Is there a gap in a four-state chain with the moves 11 ↔ 20 and 13 ↔ 22?

Each site of an infinite chain has the states |0⟩, |1⟩, |2⟩, |3⟩, and H = Σhᵢ, where hᵢ acts on 2 consecutive sites as P₁ + P₂, with orthogonal projectors on
P₁: 3|11⟩ + |20⟩
P₂: |13⟩ − |22⟩
Bound Δ, the infimum of the positive spectrum over all finite defects and domain walls between zero-energy states.

All bounds are rounded outwards (lower ones down, upper ones up). The percentage width comes from the printed bounds, as does the percentage after “at least”, which is rounded down.

The moves conserve the count N(1) + 2N(2) + 3N(3). Up to period 3, the repeating patterns on which no term acts are 0, 3, 01, 03, 12, 23, 001, 003, 021, 023, 031, 033, 123 and 233.

Upper bounds. H maps a finite defect in such patterns only to other shapes and positions of it, and any positive level among these is at least Δ. A search of thousands of defects for low levels gave these examples:
- …000 112 000…, …000 202 000…, …000 1111 000…, …000 2011 000… and …000 1201 000… form a closed class, which stays in place. On it 10H = [[10,3,3,0,0], [3,2,0,3,0], [3,0,27,3,3], [0,3,3,10,0], [0,0,3,0,1]]. Here there is 1 zero mode, and the next level is at most 0.07024, a root of 500x³ − 2000x² + 1690x − 109.
- …000 1212 000…, …000 12111 000…, …000 12201 000…, …000 11301 000… and …000 20301 000… form a closed class, which stays in place. On it 10H = [[1,3,0,0,0], [3,18,3,0,0], [0,3,6,−5,0], [0,0,−5,14,3], [0,0,0,3,1]]. Here there is 1 zero mode, and the next level is at most 0.04658, a root of 2000x⁴ − 8000x³ + 9380x² − 2760x + 109.
- …000 111212 000… belongs to a closed class of 14 shapes, which stays in place. Here there is 1 zero mode, and the next level is at most 0.03882.

On 3 sites, h₁+h₂ splits the strings on which it acts into connected classes:
011 020 (and 7 more with this spectrum): [[9,3], [3,1]]/10, eigenvalues 0, 1
111 120 201: [[18,3,3], [3,1,0], [3,0,1]]/10, eigenvalues 0, 1/10, 19/10
113 122 203: [[14,−5,3], [−5,5,0], [3,0,1]]/10, characteristic polynomial x(20x² − 40x + 11), eigenvalues 0, (10 − 3√5)/10, (10 + 3√5)/10
130 211 220: [[5,0,−5], [0,9,3], [−5,3,6]]/10, characteristic polynomial x(20x² − 40x + 19), eigenvalues 0, (10 − √5)/10, (10 + √5)/10
132 213 222: [[1,0,−1], [0,1,−1], [−1,−1,2]]/2, eigenvalues 0, 1/2, 3/2

Lower bounds. Let εₘ be the least nonzero level of m consecutive terms with open ends. Terms more than 1 apart commute, so their products are ≥ 0, and ‖h‖ ≤ 1. Squaring the block and adding its translates, as Knabe did, then gives Δ ≥ (mεₘ − 1)/(m − 1), which no length below makes positive. More flexibly, a semidefinite program makes Σᵢⱼhᵢhⱼ/(m − |i − j|) − γΣhᵢ/m + Y⊗1 − 1⊗Y ≥ 0 on the block, where Y acts on the excited states of m − 1 terms, within each class of strings that they connect. Over all translates Y cancels and only distant products are missing, so H² ≥ γH and Δ ≥ γ.
m | largest matrix | εₘ ≥ | in the class of | unknowns in Y | γ | seconds
2 | 3 | 1/10 | 111 | 2 | fails (≈ −0.80) | 0.02
3 | 5 | 0.0702 | 1111 | 20 | fails (≈ −0.10) | 0.05
4 | 8 | 0.0465 | 11301 | 144 | 0.00336 | 1
5 | 13 | 0.0438 | 130301 | 912 | 0.0169 | 5

What mattered at m = 5. Each version of that inequality is limited by a worst block state (uncertified), whose products at distance 0, 1, … add up to about the best γ, in units of its energy. With Y = 0 it has <1, 6, 11, 44, 39% of its energy on successive terms, whereas Y forces equal shares.
version | % of its energy in the leading parts of h | products by distance | γ
Y = 0 | P₁: 89, P₂: 11 | 1.000, −1.195, ≈0, ≈0, ≈0 | none
no products beyond distance 1 | P₁: 100 | 1.000, −1.303 | none
full | P₁: 100 | 1.0000, −1.1289, 0.1458, ≈0, ≈0 | 0.0169

So 0.0169 ≤ Δ ≤ 0.03882, a width of 56% of the upper bound. The level ε₅ exceeds Δ by at least 12%.